A one-dimensional cluster A₂BC with contact forces

The real line holds two bosons A of mass 1, one particle B of mass 4 and one particle C of mass 1. H = Σpᵢ²/2mᵢ + Σgᵢⱼδ(xᵢ − xⱼ) over six pairs (ħ = 1), where g(AA) = −4, g(AB) = −2, g(AC) = −1 and g(BC) = 0. Is A₂BC stable, and where is the bottom E of its spectrum?

Decimal bounds, including those on the margin of stability, are rounded outwards (lower ones down, upper ones up). Percentages come from the printed bounds.

A pair of reduced mass μ has the cusp exp(−κ|x|), with κ = −μg: κ(AA) = 4 × 1/2 = 2, κ(AB) = 2 × 4/5 = 8/5, κ(AC) = 1 × 1/2 = 1/2 and κ(BC) = 0 × 4/5 = 0. So A₂ is bound at −½ × 2 × 4 = −4, AB is bound at −½ × 8/5 × 2 = −8/5 and AC is bound at −½ × 1/2 × 1 = −1/4.

Hall–Post: the internal kinetic energy is the sum of the pairs' relative ones with weights (mᵢ + mⱼ)/7, and each weight divides that pair's energy. That gives E ≥ −4/(2/7) − 2 × (8/5)/(5/7) − 2 × (1/4)/(2/7) = −2023/100 = −20.2300.

Barta: E is at least the least Hψ/ψ of any positive ψ. The product ψ of the six cusps cancels every δ, and decays in each gap at the rate a = Σκ of the pairs spanning it. With vᵢ = −∂ᵢ ln ψ/mᵢ, the six orderings up to reflection have
ordering | a | v | Hψ/ψ = −Σ½mv² | probability, rounded to sum to 1
AABC | 41/10, 21/5, 1 | −41/10, −1/10, 4/5, 1 | −1681/200 − 1/200 − 32/25 − 1/2 = −1019/100 | 0.2370
AACB | 41/10, 21/5, 16/5 | −41/10, −1/10, 1, 4/5 | −1681/200 − 1/200 − 1/2 − 32/25 = −1019/100 | 0.0740
ABAC | 41/10, 41/10, 1 | −41/10, 0, 31/10, 1 | −1681/200 − 961/200 − 1/2 = −1371/100 | 0.2428
ABCA | 41/10, 41/10, 41/10 | −41/10, 0, 0, 41/10 | −1681/200 − 1681/200 = −1681/100 | 0.0592
ACAB | 41/10, 41/10, 16/5 | −41/10, 0, 9/10, 4/5 | −1681/200 − 81/200 − 32/25 = −1009/100 | 0.0759
BAAC | 16/5, 41/10, 1 | −4/5, −9/10, 31/10, 1 | −32/25 − 81/200 − 961/200 − 1/2 = −699/100 | 0.3111
The least value, in ABCA, proves E ≥ −1681/100 = −16.8100. The probabilities go as 1/Πa, and averaging with their unrounded values gives E ≤ −70479/6755 ≤ −10.4336.

The v need not be a gradient. Squaring ∂ᵢ + mᵢvᵢ proves E ≥ −max Σ½mv² whenever the separation speeds of two neighbours, before and after their exchange, add up to at least −2g: 8 for AA, 4 for AB, 2 for AC and 0 for BC. The optimum rounds to this, with v reversed and negated in mirror images.
ordering | v | Σ½mv²
AABC | −4.21, −0.21, 0.82, 1.11 | 10.84495
AACB | −4.21, −0.21, 1.12, 0.83 | 10.8891
ABAC | −3.45, −0.18, 2.79, 1.4 | 10.8881
ABCA | −3.23, −0.03, −0.03, 3.36 | 10.8635
ACAB | −4.12, −0.41, 0.26, 1.06 | 10.85225
BAAC | −1.21, −0.48, 3.52, 1.81 | 10.87665
In ABAC, for instance, AB has 3.27 + 0.73 = 4 with BAAC, BA has 2.97 + 1.03 = 4 with AABC and AC has −1.39 + 3.39 = 2 with ABCA. Hence E ≥ −10.8891.

For an upper bound, let the rate in a gap depend freely on the two groups that it separates: a = 3.9 for A–ABC, 3.9 for B–A₂C, 1.3 for C–A₂B, 4.4 for A₂–BC and 4.4 for AB–AC.
ordering | probability, rounded to sum to 1 | v | Σ½mv² | contacts Σga
AABC | 0.2500 | −3.9, −0.5, 0.775, 1.3 | 9.776 | −15.6 − 8.8 = −24.4
AACB | 0.0834 | −3.9, −0.5, 0.5, 0.975 | 9.756 | −15.6 − 4.4 = −20
ABAC | 0.2500 | −3.9, −0.125, 3.1, 1.3 | 13.29 | −7.8 − 8.8 − 1.3 = −17.9
ABCA | 0.0833 | −3.9, −0.125, 0.5, 3.9 | 15.37 | −7.8 − 3.9 = −11.7
ACAB | 0.0833 | −3.9, −0.5, 0.5, 0.975 | 9.756 | −3.9 − 4.4 − 7.8 = −16.1
BAAC | 0.2500 | −0.975, −0.5, 3.1, 1.3 | 7.676 | −7.8 − 17.6 − 1.3 = −26.7
The unrounded entries give E ≤ −10.6420, and sums of 3, 8 and 24 such functions, with identical particles told apart and then symmetrized, give −10.6830, −10.7227 and −10.7378 (1.4 s).

Against E ≤ −10.7378, relative gaps are 88% for Hall–Post, 57% for Barta and 1.2% for the unrounded v, whose bound is −10.8692 (20 ms). Uncertified, the optimum's multipliers (and the trial state) give probability 0.270 (0.259) to ABAC, 0.255 (0.254) to AABC and 0.192 (0.226) to BAAC, the trial state's three likeliest orderings, while ⟨δ⟩ is 2.46 (2.43) for AA, 2.42 (2.40) for AB, 1.11 (1.06) for AC and 0.94 (1.00) for BC.

The same bound on the fragments gives thresholds of at least −9.6080 for C + A₂B, at least −5.0295 for B + A₂C, −4 for A₂ + BC, at least −1.9734 for A + ABC and −37/20 for AB + AC. So A₂BC is stable, by at least 1.1298, or about 11% of |E|.